Weighted clusters for the spin-1/2 XXZ model on the body-centred cubic lattice, Δ = 2

Spins 1/2 sit on the infinite body-centred cubic lattice. Its 3D cell has one site (A), and A(1,0,0) is A shifted by (1,0,0) cells. Each cell's four bonds are equivalent, with J = 1: A–A(1,0,0), A–A(0,1,0), A–A(0,0,1), A–A(1,1,1).
H = Σ J (SˣᵢSˣⱼ + SʸᵢSʸⱼ + Δ SᶻᵢSᶻⱼ) counts each bond once, with Δ = 2 and ħ = 1. Bound the ground-state energy per site, e.

Bounds are rounded outwards (lower ones down, upper ones up), and a tiny safety margin can shift even round values. Gaps and percentages come from the printed numbers.

Let t be the mean of ⟨SˣSˣ + SʸSʸ⟩ over the bonds and z that of ⟨SᶻSᶻ⟩ over the bonds. Then e = 4t + 8z. One bond splits by its total Sᶻ, with levels −1, 0, 0.5. Term by term, e ≥ −4 × 1 = −4.0000.

Any state bounds e from above. These repeat a unit along the given cell vectors, perhaps with commuting or disjoint gates on top, so that interval arithmetic can evaluate them on the infinite lattice.
optimized unit | repeated by | e ≤
two unentangled spins | (1,1,0) (1,0,1) (0,1,1) | −2 + 10⁻⁶
two spins with 8 commuting gates exp(−iθSᶻSᶻ), one a bond, in local axes | (1,1,0) (1,0,1) (0,1,1) | −2.0700
one 16-site cluster | (2,2,0) (2,0,2) (0,2,2) | −2.0346
one 16-site cluster joined by four 4-site gates | (2,2,0) (2,0,2) (0,2,2) | −2.0517

For Anderson's cluster bound, spread one cell's total couplings, 4 for t and 8 for z, over the matching terms in a cluster, to make an operator W. Averaged over its symmetry copies, ⟨W⟩ = e in the ground state, so e ≥ λ for its lowest eigenvalue λ. The weights can be tuned, and other terms added with weights that cancel over equivalent places, since neither changes that average. These are six of 43 clusters tried with tuned weights, each the best trade-off of bound and simplicity in its size range, except V, picked as a weaker contrast:
I, A with four of its eight neighbours: A, A(−1,0,0), A(0,−1,0), A(0,0,−1), A(1,1,1)
II, A with six of its eight neighbours: A, A(0,−1,0), A(0,0,−1), A(1,1,1), A(0,1,0), A(0,0,1), A(−1,−1,−1)
III, A with its eight neighbours: A, A(1,0,0), A(−1,0,0), A(0,1,0), A(0,−1,0), A(0,0,1), A(0,0,−1), A(1,1,1), A(−1,−1,−1)
IV, A with its eight neighbours and three further sites: A, A(−1,0,0), A(1,0,0), A(0,−1,0), A(0,0,−1), A(1,1,1), A(0,1,0), A(0,0,1), A(−1,−1,−1), A(−1,−1,0), A(−1,0,−1), A(0,1,1)
V, a bond with eight of its 14 neighbours and two further sites: A, A(1,0,0), A(−1,0,0), A(2,0,0), A(−2,0,0), A(3,0,0), A(0,−1,0), A(0,0,−1), A(1,1,0), A(1,0,1), A(0,−1,−1), A(1,1,1)
VI, a bond with twelve of its 14 neighbours: A, A(1,0,0), A(0,−1,0), A(0,0,−1), A(1,1,0), A(1,0,1), A(0,−1,−1), A(1,1,1), A(0,1,0), A(0,0,1), A(1,−1,0), A(1,0,−1), A(−1,−1,−1), A(2,1,1)

The table has certified lower bounds on e, with the number of free weights in brackets. The gap is from a row's best bound to the best trial state's energy, relative to that energy's magnitude, 2.0700.
cluster | sites | bonds | equal weights | tuned weights | added pair terms | added four-site terms | gap | seconds
I | 5 | 4 | −2.3028 | none free | none free | none free | 11% | <0.1
II | 7 | 6 | −2.1893 | none free | none free | none free | 5.8% | 0.1
III | 9 | 8 | −2.1375 | none free | none free | none free | 3.3% | 0.4
IV | 12 | 20 | −2.1720 | −2.1082 (12) | −2.0785 (32) | not run | 0.41% | 4
V | 12 | 17 | −2.2963 | −2.1429 (8) | −2.1362 (16) | −2.1344 (80) | 3.1% | 42
VI | 14 | 25 | −2.1677 | −2.0919 (8) | −2.0911 (18) | not run | 1.0% | 8
On IV, tuned weights close 63% of the gap from −2.1720 and added pair terms 29%.

Number the sites of VI from 1 to 14. Each row's terms share its weight evenly.
for | terms | equal weight | mean in a ground state of that W | tuned weight
t | 1–2 | 0.16 | −0.051 | 0.3
t | 1–3, 1–4, 1–8, 2–5, 2–6, 2–7 | 0.96 | −0.061 | 1.6
t | 1–9, 1–10, 1–13, 2–11, 2–12, 2–14 | 0.96 | −0.076 | 1.8
t | 3–6, 3–7, 4–5, 4–7, 5–8, 6–8 | 0.96 | −0.085 | 0.1
t | 3–11, 4–12, 5–9, 6–10, 7–13, 8–14 | 0.96 | −0.130 | 0.2
z | 1–2 | 0.32 | −0.223 | 4.1
z | 1–3, 1–4, 1–8, 2–5, 2–6, 2–7 | 1.92 | −0.222 | 3.8
z | 1–9, 1–10, 1–13, 2–11, 2–12, 2–14 | 1.92 | −0.229 | 2.6
z | 3–6, 3–7, 4–5, 4–7, 5–8, 6–8 | 1.92 | −0.223 | −0.5
z | 3–11, 4–12, 5–9, 6–10, 7–13, 8–14 | 1.92 | −0.238 | −2
Equal weights let t be −0.130 on 3–11 but −0.051 on the equivalent 1–2. Tuning gives these two terms the weights 0.033 and 0.30, and both means become −0.051 in a mixture of the tuned W's lowest states. For total Sᶻ = 0, 1, 2, 3, 4, W's lowest levels are −2.0922, −2.0758, −2.0606, −2.0543, −2.0620, and no other sector goes below the least of them. With these rounded weights, interval Cholesky factorization proves W ≥ −2.0922, so e ≥ −2.0922. The table's −2.0919 comes from a separate certificate, with the weights tuned to seven decimals.

That optimum still tells apart operators that the lattice makes equivalent. Added terms equalize the set below, the best of up to four tried, using one of the ten further free weights.
added terms | mean beforehand | weight
Sᶻ₁Sᶻ₅, Sᶻ₁Sᶻ₆, Sᶻ₂Sᶻ₈, Sᶻ₂Sᶻ₃, Sᶻ₂Sᶻ₄, Sᶻ₁Sᶻ₇ | 0.233 | −1.04
Sᶻ₃Sᶻ₁₀, Sᶻ₄Sᶻ₉, Sᶻ₅Sᶻ₁₄, Sᶻ₆Sᶻ₁₄, Sᶻ₇Sᶻ₁₁, Sᶻ₇Sᶻ₁₂, Sᶻ₈Sᶻ₉, Sᶻ₈Sᶻ₁₀, Sᶻ₆Sᶻ₁₁, Sᶻ₅Sᶻ₁₂, Sᶻ₃Sᶻ₁₃, Sᶻ₄Sᶻ₁₃ | 0.235 | 1.04
The ten earlier weights are now 0.42, 1.58, 1.67, 0.1, 0.23, 2.59, 4.69, 3.8, −0.9, −2.18. With this rounding, W ≥ −2.0913, so e ≥ −2.0913, a gain of 0.0009. The table's −2.0911 comes from a separate certificate, with all 18 free weights tuned to seven decimals.

The best lower bound is the table's entry for IV with added pair terms, whose certificate isn't printed. So −2.0785 ≤ e ≤ −2.0700, which is 0.0700 to 0.0785 below the unentangled state's −2. Quantum Monte Carlo on 1000 sites at temperature 1/40 gives an uncertified −2.0723 ± 0.0003.
uncertified mean | optimum of cluster IV | best trial state | difference × coefficient in e
t | −0.0432 | −0.0343 | 0.0356
z | −0.2382 | −0.2416 | −0.0272
The last column adds up to 0.0084, which differs from cluster IV's gap of 0.0085 owing to rounding.

Retuning cluster IV, without added terms, at other values of Δ gives these bounds, beside its uncertified means:
Δ | e ≥ | t | z
0.5 | −1.1700 | −0.27 | −0.04
1 | −1.2501 | −0.27 | −0.04
1.5 | −1.6510 | −0.08 | −0.22
2.5 | −2.5844 | −0.04 | −0.24
3 | −3.0693 | −0.04 | −0.24
4 | −4.0511 | −0.03 | −0.25
Used as a trial state at another Δ, the original ground state has energy e + (4z)(Δ − 2), which can't be below that row's bound. Since e ≤ −2.0700, Δ = 1.5 gives z ≤ (−1.6510 + 2.0700)/(−2) ≤ −0.209.